A sum of squares for a compass model in a field on an infinite two-leg ladder

Each site has a spin ½ with Pauli matrices X, Y, Z, and a string is a product of these. H is the sum of h over all shifts of the site numbers by multiples of 2. Enclose the ground-state energy per cell, e₀, for
  h = −3Z₁Z₂ − 3X₁X₃ − 3X₂X₄ − 2Y₁ − 2Y₂

Bounds are rounded outwards (lower ones down, upper ones up). Unless stated otherwise, percentages come from the rounded numbers as printed.

Giving each term its own lowest eigenvalue, e₀ ≥ −13. The aim is to write the energy as a constant plus squares A†A, whose means cannot be negative. H is unchanged by shifts. Average the ground state over them, and write ≃ between operators that then have equal means. In A†A, two strings with real coefficients leave a cross term only if they commute, and a relative factor i reverses that. Take
  A₁ = 2X₁X₃ − 3X₃X₅ + Z₅Z₆ + Y₅ + 2iX₃Z₅ − 2iX₃Y₅Z₆
    A₁†A₁ = 23 − 12X₁X₅ + 4X₁X₃Z₅Z₆ + 4X₁X₃Y₅ − 12Y₅ − 12Z₅Z₆ − 8X₃X₅ ≃ 23 − 12X₁X₅ + 4X₁X₃Z₅Z₆ + 4X₁X₃Y₅ − 12Y₁ − 12Z₁Z₂ − 8X₁X₃
  A₂ = 3 − 9X₁X₃ + 4iX₁Z₃ − iX₃Z₅ − 4iX₁Y₃Z₄ + iX₃Y₅Z₆ + 4X₁X₅
    A₂†A₂ = 140 − 54X₁X₃ + 24X₁X₅ − 72Y₃ − 72Z₃Z₄ − 72X₃X₅ − 8X₁X₃Y₅ − 8X₁X₃Z₅Z₆ ≃ 140 − 126X₁X₃ + 24X₁X₅ − 72Y₁ − 72Z₁Z₂ − 8X₁X₃Y₅ − 8X₁X₃Z₅Z₆
  A₃ = 4 − 3X₂X₄ − Z₃Z₄ − 2Y₄
    A₃² = 30 − 24X₂X₄ − 8Z₃Z₄ − 16Y₄ ≃ 30 − 24X₂X₄ − 8Z₁Z₂ − 16Y₂
Let W = 2A₁†A₁ + A₂†A₂ + 6A₃², and compare it with the energy term by term:
operator | coefficient in W | in 48h
Z₁Z₂ | 2·(−12) − 72 + 6·(−8) = −144 | −144
X₁X₃ | 2·(−8) − 126 = −142 | −144
X₂X₄ | 6·(−24) = −144 | −144
Y₁ | 2·(−12) − 72 = −96 | −96
Y₂ | 6·(−16) = −96 | −96
X₁X₅ | 2·(−12) + 24 = 0 | 0
X₁X₃Z₅Z₆ | 2·4 − 8 = 0 | 0
X₁X₃Y₅ | 2·4 − 8 = 0 | 0
1 | 2·23 + 140 + 6·30 = 366 | 0
So 48h ≃ W − 366 − 2X₁X₃. As ⟨W⟩ ≥ 0 and no string's mean exceeds 1 in size, e₀ ≥ (−366 − 2)/48 = −23/3 ≥ −7.6667.

For an upper bound, take the state (unnormalized, with Z = 1 on ↑), repeated every two sites:
  4|↑↑⟩ + (−3 + i)|↑↓⟩ + (3 + i)|↓↑⟩ − 4|↓↓⟩ on sites 1 and 2, with ⟨X₁⟩ = 12/13, ⟨Y₁⟩ = ⟨Y₂⟩ = 4/13, ⟨X₂⟩ = −12/13, ⟨Z₁Z₂⟩ = 3/13
A term's mean is the product of its parts' means in the blocks. This gives ⟨h⟩ = −3·(3/13) − 3·(12/13)·(12/13) − 3·(−12/13)·(−12/13) − 2·(4/13) − 2·(4/13) = −1189/169 ≤ −7.0355.

Hence −7.6667 ≤ e₀ ≤ −7.0355, a gap of 9.0% of the trial energy's depth below the spectrum's mean (at 0). A ring of 12 sites gives −7.122 (uncertified). Of the unrounded lower bound's slack in that ring, in shares rounded to add up, the squares in turn hold 12%, 25%, 61%, and the leftover terms 2%.